Sturmian bounds for H₈⁷⁺ as a centred pentagonal bipyramid

Nucleus 1 (charge 1) is at (0,0,0); nuclei 2–6 (charge 1) are at height z = 0, 4 from the z axis, at azimuths 0°, 72°, …, 288°; nucleus 7 (charge 1) is at (0,0,2.4); nucleus 8 (charge 1) is at (0,0,−2.4). They are held fixed. An electron in ℝ³, at distances r₁, …, r₈ from them, has H = −½Δ − 1/r₁ − … − 1/r₈ in atomic units. We enclose its ground energy E.

Bounds are rounded outwards (lower ones down, upper ones up), and the ratios Mv/v up for E's lower bound and down for its upper one. Gaps and percentages of −E come from the printed bounds.

The point group D₅h makes the sites within {2–6} and {7,8} equivalent. The table gives the distances Rᵢⱼ, the potential of the other charges Zⱼ, and ⟨H⟩ (rounded up) in each nucleus's own 1s orbital. Distances, overlaps and matrices are shown rounded, but used unrounded.
site | to 1 | to 2 | to 3 | to 4 | to 5 | to 6 | to 7 | to 8 | Σ Zⱼ/Rᵢⱼ | 1s energy
1 | 0 | 4 | 4 | 4 | 4 | 4 | 2.4 | 2.4 | 2.08 | −2.55
2 | 4 | 0 | 4.70 | 7.61 | 7.61 | 4.70 | 4.66 | 4.66 | 1.37 | −1.86
7 | 2.4 | 4.66 | 4.66 | 4.66 | 4.66 | 4.66 | 0 | 4.8 | 1.70 | −2.18
Site 1 gives E ≤ −2.55, and merging all 8 units of charge gives E ≥ −32.

In the inner product of −½Δ + k²/2, k/rᵢ = Σₙ Pᵢₙ/n, where Pᵢₙ projects on the n² Sturmians of shell n about site i (hydrogen orbitals, all with exponent k). So H ≥ −k²/2 exactly when K = Σ ZᵢPᵢₙ/n is at most k (Birman–Schwinger). Past shell N, replacing 1/n by 1/(N+1) raises K and gives a lower bound on E, while replacing it by 0 gives an upper bound. As Σₙ Pᵢₙ = 1, either leaves a finite matrix.

For N = 1, K ≤ 4 + ½Σ ZᵢPᵢ₁, and that sum's nonzero eigenvalues are those of Mᵢⱼ = S(Rᵢⱼ)Zⱼ, with the overlap S(R) = (1+kR)e^(−kR). For a positive v, the top one lies between the least and greatest (Mv)ᵢ/vᵢ (Collatz–Wielandt). At k = 4.6, S(2.4) = 0.00019 and the rest are under 0.0005. With v = 1 the greatest ratio is 1.001. So K ≤ 4 + 1.001/2 ≤ 4.6, and E ≥ −10.58.
For the upper bound, K ≥ Σ ZᵢPᵢ₁. At k = 1.28, S(2.4) = 0.189, S(4) = 0.037, S(4.66) = 0.018, S(4.70) = 0.017, S(4.8) = 0.015 and S(7.61) = 0.00063. Here are M, with its columns summed over equivalent sites, and a v:
M | 1 | 2–6 | 7,8 | v | Mv/v
1 | 1 | 0.183 | 0.377 | 4 | 1.328
2 | 0.037 | 1.035 | 0.036 | 1 | 1.288
7 | 0.189 | 0.089 | 1.015 | 3 | 1.296
So K reaches 1.288 ≥ 1.28, and E ≤ −0.8192.

More shells, with k tuned, give these bounds in interval arithmetic. Only functions invariant under D₅h are needed, as the ground state is positive.
N | functions | tail 8/(N+1) | lower | upper | gap/(−E) | time
1 | 3 | 4 | −10.2 | −0.8 | 363% | 20 ms
2 | 8 | 8/3 | −5.57 | −1.13 | 172% | 20 ms
3 | 17 | 2 | −3.84 | −1.50 | 90% | 20 ms
4 | 29 | 8/5 | −3.07 | −1.85 | 47% | 20 ms
6 | 69 | 8/7 | −2.66 | −2.40 | 10% | 20 ms
8 | 136 | 8/9 | −2.614 | −2.559 | 2.1% | 40 ms
12 | 372 | 8/13 | −2.597 | −2.581 | 0.62% | 0.1 s
16 | 789 | 8/17 | −2.5935 | −2.5870 | 0.25% | 0.7 s
20 | 1438 | 8/21 | −2.5923 | −2.5889 | 0.13% | 2.2 s
From N = 12 to 20 the gap falls like N^−3.0. The upper bound passes site 1's −2.55 by N = 8. An uncertified Ritz calculation in 344 Gaussians gives −2.5909.

A cut only misprices the weight beyond it. Here, uncertified, are the N = 20 trial state's weights ⟨Pᵢₙ⟩ in percent, the Gaussians' ⟨1/rᵢ⟩ = −∂E/∂Zᵢ, and the same derivative of the N = 2 lower bound.
site | n=1 | 2 | 3 | 4 | 5 | 6 | 7 | 8 | n>8 | ⟨1/rᵢ⟩ | at N=2
1 | 51.6 | 32.6 | 11.3 | 2.9 | 0.9 | 0.2 | 0.2 | 0.1 | 0.2 | 1.01 | 2.24
2 | 0.1 | 0.4 | 2.6 | 10.5 | 25.4 | 32.3 | 18.1 | 4.1 | 6.5 | 0.247 | 1.10
7 | 6.0 | 12.4 | 24.6 | 30.4 | 17.5 | 4.7 | 1.5 | 0.8 | 2.1 | 0.452 | 1.65
So ⟨−½Δ⟩ ≈ −2.591 + 1.01 + 5×0.247 + 2×0.452 ≈ 0.56. Cutting only some sites from 16 shells to 2 drops the lower bound from −2.594 to −4.470 for {2–6} (72% of −E), −2.821 for {7,8} (8.8%) and −2.603 for {1} (0.35%).

Taking one nucleus away, with the others fixed, releases its repulsion less the rise in E:
removed | N | new E | repulsion lost | net energy released
1 | 16 | [−1.8945, −1.8886] | [2.0833, 2.0834] | [1.3796, 1.3890]
2 | 11 | [−2.356, −2.337] | [1.3669, 1.3670] | [1.111, 1.135]
7 | 15 | [−2.2195, −2.2118] | [1.6968, 1.6969] | [1.316, 1.328]
Losing nucleus 1 provably releases most among these.